Delsarte–Yudin bounds for 14 axes on ℝP² with the double-Gaussian potential exp(−4r²) − 0.25 exp(−r²)

N = 14 undirected axes in ℝ³ act as classical particles. Two at an angle θ have the distance r = sin θ. The energy E sums exp(−4r²) − 0.25 exp(−r²) over all 91 pairs, and E₀ is its minimum. Particles may coincide.

Bounds are rounded outwards (lower ones down, upper ones up). Gaps and the slack on the trial come from the printed bounds, and shares of the slack are rounded so that they add up.

Write exp(−4r²) − 0.25 exp(−r²) as f(t), with t = cos²θ. The zonal polynomials of ℝP² are P₁ = (3t − 1)/2, P₂ = (35t² − 30t + 3)/8, P₃ = (231t³ − 315t² + 105t − 5)/16, P₄ = (6435t⁴ − 12012t³ + 6930t² − 1260t + 35)/128, P₅ = (46189t⁵ − 109395t⁴ + 90090t³ − 30030t² + 3465t − 63)/256, … By the addition theorem, each structure factor S_k = 1 + (1/7) Σ_pairs P_k(t) is a sum of squares. For h = Σ c_k P_k,
E = 98 c₀ − 7 h(1) + Σ_pairs (f − h) + 7 Σ_(k≥1) c_k S_k,
so E₀ ≥ 98 c₀ − 7 h(1) if h ≤ f and c₁, c₂, … ≥ 0. Numerically f = 0.0162 + 0.323 P₁ + 0.263 P₂ + 0.109 P₃ + 0.0311 P₄ + 0.00687 P₅ + 0.00124 P₆ + 0.000190 P₇ + (2.52×10⁻⁵) P₈ + … No coefficient with 1 ≤ k ≤ 20 is below −10⁻⁵.

Linear programs find h, and interval arithmetic proves h ≤ f. The dual optimum (uncertified) gives a particle w partners at each contact point t, and its first negative S_k shows the least degree worth trying next.
degree | t (w) with w ≥ 0.01 | f(t) | lower bound | next S_k ≤ −0.002 (k ≤ 30) | seconds
1 | 0.282 (13) | −0.065 | −5.95 | S₂ = −3.4 | 0.02
2 | 0 (5.5), 0.491 (7.5) | −0.074, −0.02 | −3.885 | S₃ = −1.7 | 0.02
3 | 0.076 (7.5), 0.567 (5.5) | −0.074, 0.015 | −3.3562 | S₆ = −1.1 | 0.03
6 | 0 (1.4), 0.1 (6.3), 0.572 (5.3) | −0.074, −0.074, 0.018 | −3.3418 | S₇ = −0.59 | 0.03
8 | 0.042 (4.6), 0.151 (3.2), 0.575 (5.2) | −0.074, −0.073, 0.019 | −3.3350 | S₁₅ = −0.51 | 0.03
15 | 0.035 (3.2), 0.077 (2), 0.161 (2.6), 0.575 (5.2) | −0.074, −0.074, −0.073, 0.019 | −3.3348 | – | 0.04

The best of 300 descents has, numerically, the point group D2h, 6 kinds of site (4 + 2 + 2 + 2 + 2 + 2) and the Delaunay coordinations 5 (×6), 6 (×8), with t from 0.0005 to 0.661. Its S_k start 0.0016, 0.0020, 0.012, 1.1, 2.6, 0.40, 0.42, 0.96. Its verified energy gives −3.3348 ≤ E₀ ≤ −3.2774. Random positions average 1.470, so the correlation energy (the amount that the upper bound saves) is 4.747. Relative to the correlation energy, the gap is 56% at degree 1, 13% at 2, 1.7% at 3, 1.4% at 6, 1.2% at 8 and 1.2% at 15.

A short certificate is exactly
h = 0.00275 + 0.267 P₁ + 0.1934 P₂ + 0.0509 P₃ + 0.002 P₆,
with h ≤ f proved on 11 subintervals. It has h(1) = 0.51605 against f(1) = 0.75, so E₀ ≥ −3.3429. Its slack on the trial is 0.0655. From unrounded values, the S_k supply 23.8% of that, including S₁ (4.5%), S₂ (4.2%), S₃ (6.5%) and S₆ (8.6%). The table shares out the rest, assigning the trial's pairs to the nearest local minimum of f − h.
t | P₁, P₂, P₃, P₆ | f | h | pairs | share of slack
0 | −0.5, 0.375, −0.313, 0.226 | −0.07365 | −0.07368 | 17 | 2.0%
0.099 | −0.352, 0.047, 0.158, −0.151 | −0.07433 | −0.07433 | 35 | 8.7%
0.572 | 0.358, −0.339, −0.298, −0.073 | 0.01755 | 0.01753 | 39 | 65.5%

The same h gives E₀ ≥ 0.001375N² − 0.258025N for every N.
N | lower | upper
12 | −2.8983 | −2.8388
13 | −3.1220 | −3.0608
14 | −3.3429 | −3.2774
15 | −3.5610 | −3.4951
16 | −3.7764 | −3.7131